Two-electron density-matrix bounds for doublet TaC, (9e, 10o)

The bond length is set to 1.76 Å. H is the Coulomb Hamiltonian of 9 electrons in the 10 natural orbitals of a ²A₁ CASSCF/def2-SVP (core potential on Ta) solution, with 5 inner orbitals (3 a₁, 1 b₁, 1 b₂) kept full. This finite model is defined by its integrals in double precision, and its lower bounds say nothing about the continuum.

Orbitals (C2v labels; main atomic weights; outer means beyond the valence shells):
1 (a₁): σ; C 2s 68%, Ta 5d 22%
2 (b₁), 3 (b₂): π; Ta 5d 53%, C 2p 46%
4 (a₁): mixed σ; Ta 5d 44%, C 2p 22%, Ta 6s 21%
5 (a₁): σ; Ta 6s 59%, C 2p 25%
6 (b₁), 7 (b₂): π*; C 2p 53%, Ta 5d 45%
8 (a₁): σ*; C 2p 47%, Ta 5d 27%, non-valence 14%
9 (a₂): Ta 5dδ
10 (a₁): outer C sσ

The determinant Φ with occupations |2222100000⟩ and unpaired spins up lies at −93.9348 hartree. E is H's lowest doublet eigenvalue, in millihartree (mEh) from there, and −E will be called the correlation energy. How closely does each positivity condition bound E, and what does it forbid?

Energy bounds are rounded outwards (lower ones down, upper ones up). The gaps and percentages that follow come from the printed numbers, and are rounded down where marked ≥.

⟨H⟩ is linear in the one- and two-electron density matrices (the moments), so its minimum under conditions that every state obeys is a lower bound, here certified in interval arithmetic. The minimizing moments are called the optimum. With annihilators a, occupations n = a†a and their total N, ⟨B†B⟩ ≥ 0 for any linear combination B of monomials aa (D), a†a† (Q) or a†a (G). For aaa (T1) or a†aa (T2), the three-electron terms cancel in ⟨B†B + BB†⟩ ≥ 0. T2′ is ⟨B†B + CC†⟩ ≥ 0, where C is of type a†aa and B adds single annihilators to it. The moments are averaged over the doublet (Ψ's below, too), and obey the sum rules ⟨S²⟩ = 3/4 and ⟨X(N − 9)⟩ = 0 for X = 1 or a†a. So the 9 electrons form 12 singlet and 24 triplet pairs, and the 11 holes 35/2 and 75/2. The 755 distinct moments fill blocks of these sizes.
operators | A₁ | A₂ | B₁ | B₂
D, Q, spin 0 | 22 | 9 | 12 | 12
D, Q, spin 1 | 12 | 9 | 12 | 12
G, spin 0 | 34 | 18 | 24 | 24
G, spin 1 | 34 | 18 | 24 | 24
T1, spin 1/2 | 93 | 73 | 82 | 82
T1, spin 3/2 | 24 | 32 | 32 | 32
T2, spin 1/2 | 284 | 220 | 248 | 248
T2, spin 3/2 | 117 | 105 | 114 | 114

H couples Φ by V = 20 mEh to a function with occupations |2220100020⟩ that lies Δ = 237 above it, so those two alone reach about Δ/2 − √(V² + Δ²/4) = −1.7. Full CI (6,996 ²A₁ functions) gives a state Ψ with the leading weights |2222100000⟩ 0.837, |2220100020⟩ 0.015, |2112111000⟩ 0.015, |2022120000⟩ 0.012, |2202102000⟩ 0.012, |2221000020⟩ 0.011 and occupations 1.967, 1.917, 1.917, 1.876, 0.998, 0.082, 0.082, 0.072, 0.071, 0.020. Another doublet lies only about 23 mEh higher, so an optimum may resemble a mixture of states more than Ψ. Ψ proves E ≤ −180.77 and is numerically exact, so a lower bound's gap to that is its own slack. Among cheaper upper bounds, CISD (183 functions) gives −153, CISDT (1,009 functions) gives −159 and CISDTQ (2,973 functions) gives −177.9, with excitations counted by orbital occupations.

In the ladder, Pauli caps each spin orbital at one electron. An eigenvalue is the least value of a condition's mean square over B with coefficients of norm 1, and the last column has those below −10⁻⁵ of the next two conditions, at each optimum.
conditions | E ≥ | gap | gap over −E | seconds | eigenvalues
D | −4139 | 3958.23 | 2190% | 0.2 | Q −3.4, G −15
D+Pauli | −3407 | 3226.23 | 1785% | 0.2 | Q −1.0, G −5.5
DQ | −2273 | 2092.23 | 1157% | 0.3 | G −3.2, T1 −0.50
DG | −242.2 | 61.43 | 34% | 0.4 | Q −0.21, T1 −0.21
DQG | −224.6 | 43.83 | 24% | 0.4 | T1 −0.056, T2 −0.042
DQG+T1 | −207.8 | 27.03 | 15% | 1.3 | T2 −0.015, T2′ −0.024
DQG+T2 | −195.37 | 14.60 | 8.1% | 8.8 | T1 −0.031, T2′ −0.011
DQG+T1+T2 | −193.71 | 12.94 | 7.2% | 10 | T2′ −0.0095
DQG+T1+T2′ | −184.43 | 3.66 | 2.0% | 11 | –

D alone lets orbital 1 [σ] hold 3.67 electrons, and Pauli closes 18% of the D gap.

The D+Pauli optimum violates Q, for example on orbitals 1 [σ] and 4 [mixed σ]. Take B₁ = a†₄↑a†₄↓ and B₂ = a†₁↑a†₁↓.
rounded mean of | Ψ | D+Pauli
B₁†B₁ = (1−n₄↑)(1−n₄↓) = 1 − n₄↑ − n₄↓ + n₄↑n₄↓ | 0.032 | 1.723
B₂†B₂ = (1−n₁↑)(1−n₁↓) = 1 − n₁↑ − n₁↓ + n₁↑n₁↓ | 0.006 | 0.971
B₁†B₂ = a₄↓a₄↑a†₁↑a†₁↓ = a†₁↑a†₁↓a₄↓a₄↑ | 0.004 | −2.126
In the last column the cross term's size exceeds the Cauchy–Schwarz limit √(1.723×0.971) = 1.293. For B = B₁ + B₂, ⟨B†B⟩ = 1.723 + 0.971 − 2×2.126 = −1.558, against 0.046 in Ψ. In all, Q closes 35% of the D+Pauli gap. Imposing this 2×2 block alone gives E ≥ −3369, or 3.4% of the gain from Q. All of Q on these 2 orbitals gives E ≥ −3315, or 8.1% of that gain.

The DQ optimum violates G, for example on orbitals 2, 3 [π] and 6, 7 [π*]. Take B₁ = a†₂↑a₆↑ and B₂ = a†₃↓a₇↓.
rounded mean of | Ψ | DQ
B₁†B₁ = (1−n₂↑)n₆↑ = n₆↑ − n₂↑n₆↑ | 0.036 | −0.127
B₂†B₂ = (1−n₃↓)n₇↓ = n₇↓ − n₃↓n₇↓ | 0.036 | −0.127
B₁†B₂ = a†₆↑a₂↑a†₃↓a₇↓ = −a†₃↓a†₆↑a₇↓a₂↑ | 0.020 | −0.610
The last column's −0.127 for B₁ is already impossible, and the cross term makes it worse. For B = B₁ + B₂, ⟨B†B⟩ = −0.127 − 0.127 − 2×0.610 = −1.474, against 0.112 in Ψ. In all, G closes 98% of the DQ gap. Imposing this 2×2 block alone gives E ≥ −2263, or 0.5% of the gain from G. All of G on these 4 orbitals gives E ≥ −2248, or 1.2% of that gain.

The DG optimum violates Q, for example on orbitals 4 [mixed σ] and 5 [σ]. Take B₁ = a†₄↑a†₄↓ and B₂ = a†₅↑a†₅↓.
rounded mean of | Ψ | DG
B₁†B₁ = (1−n₄↑)(1−n₄↓) = 1 − n₄↑ − n₄↓ + n₄↑n₄↓ | 0.032 | 0.048
B₂†B₂ = (1−n₅↑)(1−n₅↓) = 1 − n₅↑ − n₅↓ + n₅↑n₅↓ | 0.025 | −0.003
B₁†B₂ = a₄↓a₄↑a†₅↑a†₅↓ = a†₅↑a†₅↓a₄↓a₄↑ | −0.002 | −0.132
The last column's −0.003 for B₂ is already impossible, and the cross term makes it worse. For B = B₁ + B₂, ⟨B†B⟩ = 0.048 − 0.003 − 2×0.132 = −0.219, against 0.053 in Ψ. In all, Q closes 29% of the DG gap. Imposing this 2×2 block alone gives E ≥ −241.7, or 2.8% of the gain from Q. All of Q on these 2 orbitals gives E ≥ −240.7, or 8.5% of that gain.

The DQG optimum violates T1, for example on orbitals 4 [mixed σ], 5 [σ] and 9 [Ta 5dδ]. Take B₁ = a₉↑a₅↑a₄↓ and B₂ = a₉↑a₅↓a₅↑ (braces are anticommutators).
rounded mean of | Ψ | DQG
{B₁†, B₁} = n₄↓n₅↑n₉↑ + (1−n₄↓)(1−n₅↑)(1−n₉↑) = 1 − n₄↓ − n₅↑ − n₉↑ + n₄↓n₅↑ + n₄↓n₉↑ + n₅↑n₉↑ | 0.017 | 0.027
{B₂†, B₂} = n₅↑n₅↓n₉↑ + (1−n₅↑)(1−n₅↓)(1−n₉↑) | 0.013 | 0.025
{B₁†, B₂} = −[n₅↑n₉↑ − (1−n₅↑)(1−n₉↑)]a†₄↓a₅↓ = (1 − n₅↑ − n₉↑)a†₄↓a₅↓ | 0.006 | 0.041
In the last column the cross term's size exceeds the Cauchy–Schwarz limit √(0.027×0.025) = 0.026. For B = B₁ − B₂, ⟨B†B + BB†⟩ = 0.027 + 0.025 − 2×0.041 = −0.030, against 0.018 in Ψ. In all, T1 closes 38% of the DQG gap. Imposing this 2×2 block alone gains next to nothing. All of T1 on these 3 orbitals gives E ≥ −223.6, or 6.0% of the gain from T1.

The DQG optimum violates T2, for example on orbitals 2, 3 [π] and 6, 7 [π*]. Take B₁ = a†₂↓a₃↓a₃↑ and B₂ = a†₆↓a₇↓a₃↑.
rounded mean of | Ψ | DQG
{B₁†, B₁} = (1−n₂↓)n₃↑n₃↓ + n₂↓(1−n₃↑)(1−n₃↓) = n₂↓ − n₂↓n₃↑ − n₂↓n₃↓ + n₃↑n₃↓ | 0.045 | 0.071
{B₂†, B₂} = n₃↑(1−n₆↓)n₇↓ + (1−n₃↑)n₆↓(1−n₇↓) | 0.025 | 0.018
{B₁†, B₂} = [n₃↑ + (1−n₃↑)]a†₃↓a†₆↓a₇↓a₂↓ = a†₃↓a†₆↓a₇↓a₂↓ | −0.029 | −0.041
In the last column the cross term's size exceeds the Cauchy–Schwarz limit √(0.071×0.018) = 0.036. For B = B₁ + 2B₂, ⟨B†B + BB†⟩ = 0.071 + 4×0.018 − 4×0.041 = −0.021, against 0.029 in Ψ. In all, T2 closes 67% of the DQG gap. Imposing this 2×2 block alone gains next to nothing. All of T2 on these 4 orbitals gives E ≥ −223.7, or 3.1% of the gain from T2.

The DQG+T1 optimum violates T2, for example on orbitals 2, 3 [π] and 6, 7 [π*]. Take B₁ = a†₇↓a₆↑a₃↑, B₂ = a†₇↓a₇↑a₂↑ and B₃ = a†₆↓a₇↑a₃↑.
rounded mean of | Ψ | DQG+T1
{B₁†, B₁} = n₃↑n₆↑(1−n₇↓) + (1−n₃↑)(1−n₆↑)n₇↓ = n₇↓ + n₃↑n₆↑ − n₃↑n₇↓ − n₆↑n₇↓ | 0.0442 | 0.0644
{B₂†, B₂} = n₂↑n₇↑(1−n₇↓) + (1−n₂↑)(1−n₇↑)n₇↓ | 0.0244 | 0.0248
{B₃†, B₃} = n₃↑(1−n₆↓)n₇↑ + (1−n₃↑)n₆↓(1−n₇↑) | 0.0045 | 0.0040
{B₁†, B₂} = [(1−n₇↓) + n₇↓]a†₃↑a†₆↑a₇↑a₂↑ = a†₃↑a†₆↑a₇↑a₂↑ | −0.0287 | −0.0396
{B₁†, B₃} = −[n₃↑ + (1−n₃↑)]a†₆↑a†₆↓a₇↓a₇↑ = −a†₆↑a†₆↓a₇↓a₇↑ | −0.0046 | −0.0048
{B₂†, B₃} = −[n₇↑ + (1−n₇↑)]a†₂↑a†₆↓a₇↓a₃↑ = −a†₂↑a†₆↓a₇↓a₃↑ | 0.0019 | −0.0013
For B = 2B₁ + 3B₂ + 2B₃, the last column gives ⟨B†B + BB†⟩ = 4×0.0644 + 9×0.0248 + 4×0.0040 − 12×0.0396 − 8×0.0048 − 12×0.0013 = −0.0324, against 0.0560 in Ψ. In all, T2 closes 52% of the DQG+T1 gap. Imposing this 3×3 block alone gains next to nothing. All of T2 on these 4 orbitals gives E ≥ −207.6, or 1.4% of the gain from T2.

T2′ closes 72% of the DQG+T1+T2 gap. Its eigenvalue −0.0095 at that optimum belongs to B = 0.84 a₈↑ + 0.21 a₁↑ + 0.13 a₁₀↑ + 0.13 a†₄↓a₅↓a₅↑ + 0.12 a†₈↓a₅↓a₅↑ + …

The optima's moments, here and above, are uncertified. In this selection, n with no arrow counts both spins, and S is an orbital's spin.
rounded mean of | Ψ | DQG+T1+T2′ | DQG+T1 | DQG | DQ
n₁ | 1.967 | 1.964 | 1.950 | 1.943 | 1.071
n₂, n₃ | 1.917 | 1.905 | 1.855 | 1.838 | 0.971
n₄ | 1.876 | 1.849 | 1.739 | 1.690 | 1.010
n₅ | 0.998 | 1.011 | 1.099 | 1.172 | 0.978
n₆, n₇ | 0.082 | 0.088 | 0.099 | 0.101 | 0.898
n₈ | 0.072 | 0.076 | 0.082 | 0.093 | 0.800
n₉ | 0.071 | 0.094 | 0.197 | 0.194 | 0.906
n₁₀ | 0.020 | 0.021 | 0.024 | 0.032 | 0.498
a†₉↑a†₉↓a₄↓a₄↑ | −0.122 | −0.128 | −0.140 | −0.144 | −0.004
a†₆↑a†₆↓a₂↓a₂↑ | −0.121 | −0.124 | −0.145 | −0.140 | −0.065
a†₈↑a†₈↓a₄↓a₄↑ | −0.072 | −0.071 | −0.077 | −0.084 | −0.041
S₂·S₆ | −0.024 | −0.023 | −0.020 | −0.019 | 0.431
S₄·S₈ | −0.011 | −0.011 | −0.012 | −0.016 | 0.229

So −184.43 ≤ E ≤ −180.77. CISD provably holds at least 153/224.6 ≥ 68.1% of the correlation energy by DQG, and 153/184.43 ≥ 82.9% by DQG+T1+T2′.